Building the Kantorovich potential of five electrons on 10 sites of a square lattice

A finite lattice model has five electrons, at most two per site. The sites are A (1,0), B (2,0), C (3,0), D (4,0), E (0,1), F (1,1), G (2,1), H (3,1), J (0,2), K (2,2):

    A B C D
  E F G H
  J   K

The Coulomb pair energy 120/r is rounded to w = 120, 85, 60, 54, 42, 40, 38, 33, 29, 27 at squared distances r² = 1, 2, 4, 5, 8, 9, 10, 13, 17, 20. A pair on one site has w = 180. The mean occupations are ρ = A 1.05, B 0.5, C 0.25, D 0.15, E 0.35, F 0.55, G 0.55, H 0.35, J 0.25, K 1. A plan is a mixture of configurations (lists of occupied sites) with these means, and V is the least mean repulsion of any plan. No quantum state with these occupations has less.

The pair energies are
    A   B   C   D   E   F   G   H   J   K
A 180 120  60  40  85 120  85  54  54  54
B     180 120  60  54  85 120  85  42  60
C         180 120  38  54  85 120  33  54
D             180  29  38  54  85  27  42
E                 180 120  60  40 120  54
F                     180 120  60  85  85
G                         180 120  54 120
H                             180  38  85
J                                 180  60
K                                     180

Given any potential u on the sites, call a configuration's repulsion minus its sum of u its net energy. If c is the lowest of the 1452 net energies, averaging gives V ≥ c + Σ u_i ρ_i. Start from the potential of ρ less the one unit of charge nearest the site (its own first), rounded: u = A 319, B 337, C 245, D 167, E 249, F 369, G 387, H 271, J 206, K 283. The lowest is ACEGK, with c = 695 − 319 − 245 − 249 − 387 − 283 = −788, so V ≥ −788 + 1522.05 = 734.05.

If every lowest configuration has at most k electrons in a set S, but ρ(S) > k, raising u on S by δ gains δ(ρ(S) − k), until a fuller configuration ties. Each step scans many sets for an S with a large gain. It lists the configurations that are lowest, then one that ties with them soonest and its present net energy.
1. S = ABFGK has ρ = 3.65 but gets 3 from ACEGK. ABDFK has 4 there, at 704 − 319 − 337 − 167 − 369 − 283 = −771, so δ = 17. Now u = (336, 354, 245, 167, 249, 386, 404, 271, 206, 300), c = −839, V ≥ 745.1.
2. S = AEFJK has ρ = 3.2 but gets 3 from ABDFK, ABFHK, ACEGK. ABFJK has 4 there, at 765 − 336 − 354 − 386 − 206 − 300 = −817, so δ = 22. Now u = (358, 354, 245, 167, 271, 408, 404, 271, 228, 322), c = −905, V ≥ 749.5.
3. S = A has ρ = 1.05 but gets 1 from ABDFK, ABFHK, ABFJK, ACEGK. AAGJK has 2 there, at 800 − 358 − 358 − 404 − 228 − 322 = −870, so δ = 35. Now u = (393, 354, 245, 167, 271, 408, 404, 271, 228, 322), c = −940, V ≥ 751.25.
4. S = BDEGHJ has ρ = 2.15 but gets 2 from AAGJK, ABDFK, ABFHK, ABFJK, ACEGK. ADEGK has 3 there, at 623 − 393 − 167 − 271 − 404 − 322 = −934, so δ = 6. Now u = (393, 360, 245, 173, 277, 408, 410, 277, 234, 322), c = −952, V ≥ 752.15.
5. S = EFGHJK has ρ = 3.05 but gets at most 3 from AAGJK, ABDFK, ABFHK, ABFJK, ACEGK, ADEGK. AFHJK has 4 there, at 695 − 393 − 408 − 277 − 234 − 322 = −939, so δ = 13. Now u = (393, 360, 245, 173, 290, 421, 423, 290, 247, 335), c = −991, V ≥ 752.8.
6. S = FG has ρ = 1.1 but gets 1 from AAGJK, ABFHK, ABFJK, ACEGK, ADEGK, AFHJK. ADFGK has 2 there, at 758 − 393 − 173 − 421 − 423 − 335 = −987, so δ = 4. Now u = (393, 360, 245, 173, 290, 425, 427, 290, 247, 335), c = −995, V ≥ 753.2.
7. S = BG has ρ = 1.05 but gets at most 1 from AAGJK, ABFHK, ABFJK, ACEGK, ADEGK, ADFGK, AFHJK. ABEGK has 2 there, at 812 − 393 − 360 − 290 − 427 − 335 = −993, so δ = 2. Now u = (393, 362, 245, 173, 290, 425, 429, 290, 247, 335), c = −997, V ≥ 753.3.
8. S = EFGHJK has ρ = 3.05 but gets 3 from AAGJK, ABEGK, ABFHK, ABFJK, ABGJK, ACEGK, ADEGK, ADFGK. AFHJK has 4 there, at 695 − 393 − 425 − 290 − 247 − 335 = −995, so δ = 2. Now u = (393, 362, 245, 173, 292, 427, 431, 292, 249, 337), c = −1003, V ≥ 753.4.

The lowest configurations can now be mixed into ρ, and such a plan attains the bound:
probability | configuration | repulsion | sum of u
0.3 | ABFHK | 120 + 120 + 54 + 54 + 85 + 85 + 60 + 60 + 85 + 85 = 808 | 1811
0.25 | ACEGK | 60 + 85 + 85 + 54 + 38 + 85 + 54 + 60 + 54 + 120 = 695 | 1698
0.1 | ABFJK | 120 + 120 + 54 + 54 + 85 + 42 + 60 + 85 + 85 + 60 = 765 | 1768
0.1 | ADFGK | 40 + 120 + 85 + 54 + 38 + 54 + 42 + 120 + 85 + 120 = 758 | 1761
0.05 | AAGJK | 180 + 85 + 54 + 54 + 85 + 54 + 54 + 54 + 120 + 60 = 800 | 1803
0.05 | ABEGK | 120 + 85 + 85 + 54 + 54 + 120 + 60 + 60 + 54 + 120 = 812 | 1815
0.05 | ABGJK | 120 + 85 + 54 + 54 + 120 + 42 + 60 + 54 + 120 + 60 = 769 | 1772
0.05 | ADEGK | 40 + 85 + 85 + 54 + 29 + 54 + 42 + 60 + 54 + 120 = 623 | 1626
0.05 | AFHJK | 120 + 54 + 54 + 54 + 60 + 85 + 85 + 38 + 85 + 60 = 695 | 1698
Hence V = 0.3·808 + 0.25·695 + 0.1·765 + 0.1·758 + 0.05·800 + 0.05·812 + 0.05·769 + 0.05·623 + 0.05·695 = 753.4, which is 402.67 below the mean field, ½Σ_ij w_ij ρ_i ρ_j = 1156.07. Relative to that 402.67, the gap was 4.8% initially, 0.97% after step 2, 0.31% after step 4, 0.050% after step 6 and 0.025% after step 7.

A state with this density exceeds V by its mean net energy above c. The next configurations are AFGHJ (1 above), AFGJK (3 above), ACFGK (7 above), ACGJK (7 above), ADFGJ (7 above) and ACFGJ (8 above). So any state with this density, quantum or classical, whose repulsion is at most 753.5 has at least 90% of its probability on the nine lowest ones.